60 electrons with spin and two valleys in a two-dimensional parabolic dot

N = 60 electrons with spin and two valleys have H = Σ½(pᵢ² + rᵢ²) + ΣV(rᵢⱼ) on ℝ², in oscillator units, with V = 0.25/r for each of 1770 pair distances r. E is the ground-state energy.

Bounds are rounded outwards (lower ones down, upper ones up), and the constants in the tangent bound in the safe direction; a tiny safety margin can shift even round values. Gaps come from the printed numbers.

Filling shells gives 4 × 1 + 8 × 2 + 12 × 3 + 16 × 4 + 20 × 5 = 220 for V = 0, of which 219 is internal. Keeping fractions x of the internal kinetic energy and y of the trap leaves 219√(xy).

Tangent: convexity in r² gives 1/r ≥ 3/(2 × 3.2) − r²/(2 × 3.2³). Over 1770 pairs that uses 60 × 0.25/3.2³ ≤ 0.45777 of the trap, so E ≥ 1 + 219√0.54223 + 663.75/3.2, at least 369.68.

Pairs: give them 0.05 of the kinetic energy and 0.5 of the trap, as 0.1p²/60 + 0.5r²/120 + 0.25/r each. Its levels are certified to be at least 0.1252 if even and 0.1254 if odd, and the Young diagram [4¹⁵] allows the most even pairs, (1770 − 330)/2 = 720. So E ≥ 1 + 219√(0.95 × 0.5) + 720 × 0.1252 + 1050 × 0.1254 ≥ 373.74. Giving them everything, as Hall and Post do, yields 326.67.

Onsager: centre a countercharge 60 on the centre of mass, ρ = 0, with surface density ∝ √(4² − ρ²). In the plane its potential is at least 45π(1 − ρ²/32)/4, and its self-energy is 1080π/4. Spreading each electron on a sphere of radius 4/√180 costs at most √180/4. As field energy is positive, ΣV + 0.552233 × ½Σρᵢ² ≥ 0.25 × (1272.3450 − 201.2461) up to rounding, so E ≥ 1 + 219√0.447767 + 267.7747, at least 415.31.

From above, take the closed-shell determinant at internal frequency Ω. By relative quanta q, with 1/r in units of √(πΩ/2):
q | pairs | ⟨1/r⟩ | product
0 | 12645/64 | 1 | 197.578
1 | 825/2 | 1/2 | 206.250
2 | 2025/8 | 1/2 | 126.563
3 | 2925/8 | 3/8 | 137.109
4 | 5625/32 | 3/8 | 65.918
5 | 825/4 | 5/16 | 64.453
6 | 315/4 | 5/16 | 24.609
7 | 525/8 | 35/128 | 17.944
8 | 945/64 | 35/128 | 4.037
The sum is 844.461, so the energy is 1 + 109.5(Ω + 1/Ω) + 264.594√Ω, and Ω = 0.63 gives E ≤ 453.81.

Relative to the shift 453.81 − 220, the gaps are 36% for the tangent, 34% for pairs and 16% for Onsager, so 415.31 ≤ E ≤ 453.81.

For other N:
N | free | tangent point | tangent bound | radius | Onsager | Ω | upper
30 | 80 | 2.65 | 123.59 | 3.4 | 132.23 | 0.68 | 148.44
59 | 215 | 3.15 | 360.20 | 4 | 404.17 | 0.63 | 441.88
61 | 226 | 3.2 | 379.96 | 4.05 | 427.23 | 0.63 | 466.55
120 | 624 | 3.9 | 1125.52 | 4.85 | 1317.24 | 0.59 | 1407.67